A Landau-level droplet of six spin-polarized fermions at L = 29 with V₁, V₃ and V₅ repulsion: bounds from smaller clusters

Six spin-polarized fermions in the plane are restricted to one Landau level, with orbitals of angular momentum 0, 1, 2, … and total angular momentum L = 29, which leaves 90 states. A pair of relative angular momentum m (odd) has the energy V_m = 1 at m = 1, 0.5 at m = 3, 0.25 at m = 5 and 0 beyond. Bound the least interaction energy E.

Bounds are rounded outwards (lower ones down, upper ones up), the certificate's constant down, and the first term of each S(x) up. Gaps come from the printed numbers.

The energy is Σ V_m n_m, where n_m ≥ 0 is the mean number of pairs with that m, so conditions on the n_m bound it from below. The m of the 15 pairs sum to 6/2 times the part of L that isn't in the centre of mass, so Σ m n_m ≤ 6·29/2 = 87, a mean m ≤ 29/5. The optimum, on the convex hull of V_m, is n₃ = 4.5 and n₇ = 10.5, with V₃ = 0.5 and V₇ = 0, so E ≥ 4.5·0.5 + 10.5·0 → 2.25.

The guiding-centre structure factor at wave number √x is a mean square. Averaged over directions, that says S(x) = 3 exp(x/2) + Σ n_m L_m(x) ≥ 0, with Laguerre's L_m. With the first term rounded up, that optimum has S(0.6) ≈ 4.05 + 4.5·(−0.296) + 10.5·(−0.504) ≈ −2.6. Imposing it at 19 points up to x = 5 gives 3.67, at n₁ ≈ 3.02, n₃ ≈ 1.32, n₇ ≈ 9.89, n₁₃ ≈ 0.401 and n₁₅ ≈ 0.373 (rounded afterwards). The rounded certificate is V_m ≥ 0.7329 − 0.0497 m + 0.665 L_m(0.5) + 0.0446 L_m(0.6) + 0.0112 L_m(4) for m = 1, 3, …, 29, so E ≥ 15·0.7329 − 0.0497·87 − 0.665·3.86 − 0.0446·4.05 − 0.0112·22.17 ≥ 3.67.

Clusters give another bound. Let e_k(M) be the least energy of k particles with angular momentum M. Any k of the six have the same energy per pair as the whole, and a mean internal M ≤ 29(k − 1)/5, so the lower convex hull of e_k over all M ≤ 29 bounds that energy. Only M near the mean are listed, but the hull also takes in the others, bounded by diagonalization or by the hull for k − 1.
k = 3, mean M ≤ 58/5: for M = 7 to 16, e₃ ≥ 1.6289, 1.3359, 0.9606, 0.9606, 0.812, 0.4657, 0.4657, 0.4657, 0.1751, 0.1751. The hull rests on M = 9 and 12, so E ≥ (15/3)·[(2/15)·0.9606 + (13/15)·0.4657] ≥ 2.65.
k = 4, mean M ≤ 87/5: for M = 13 to 22, e₄ ≥ 2.4546, 2.0823, 2.0823, 1.9613, 1.6733, 1.3793, 1.3793, 1.2981, 1.1663, 0.8864. The hull rests on M = 14 and 18, so E ≥ (15/6)·[(3/20)·2.0823 + (17/20)·1.3793] ≥ 3.71.
k = 5, mean M ≤ 116/5: for M = 19 to 28, e₅ ≥ 3.9295, 3.4863, 3.4863, 3.2824, 3.0497, 2.8697, 2.5892, 2.5892, 2.4544, 2.2826. The hull rests on M = 20 and 25, so E ≥ (15/10)·[(9/25)·3.4863 + (16/25)·2.5892] ≥ 4.36.

From above, the best single configuration, in the orbitals 2, 3, 4, 5, 6, 9, has n₁, n₃, …, n₁₅ ≈ 3.54, 2.55, 2.69, 2.52, 1.84, 1.08, 0.48, 0.31 and, from all its unrounded n_m, E ≤ 5.49. Diagonalization gives 2.83, 2.79, 2.82, 2.98, 1.57, 0.76, 0.54, 0.44 and E ≤ 4.94.
bound | largest matrix | E ≥ | gap/4.94 | time
pairs | 1 | 2.25 | 54% | –
pairs and S(x) | 1 | 3.67 | 26% | 10 ms
k = 3 | 21 | 2.65 | 46% | 9 ms
k = 4 | 94 | 3.71 | 25% | 10 ms
k = 5 | 164 | 4.36 | 12% | 20 ms

For L = 26 to 31, the best of these methods, rerun at each L, put E in [5.01, 5.63], [4.79, 5.14], [4.58, 5.14], [4.36, 4.94], [4.15, 4.69], [3.93, 4.42].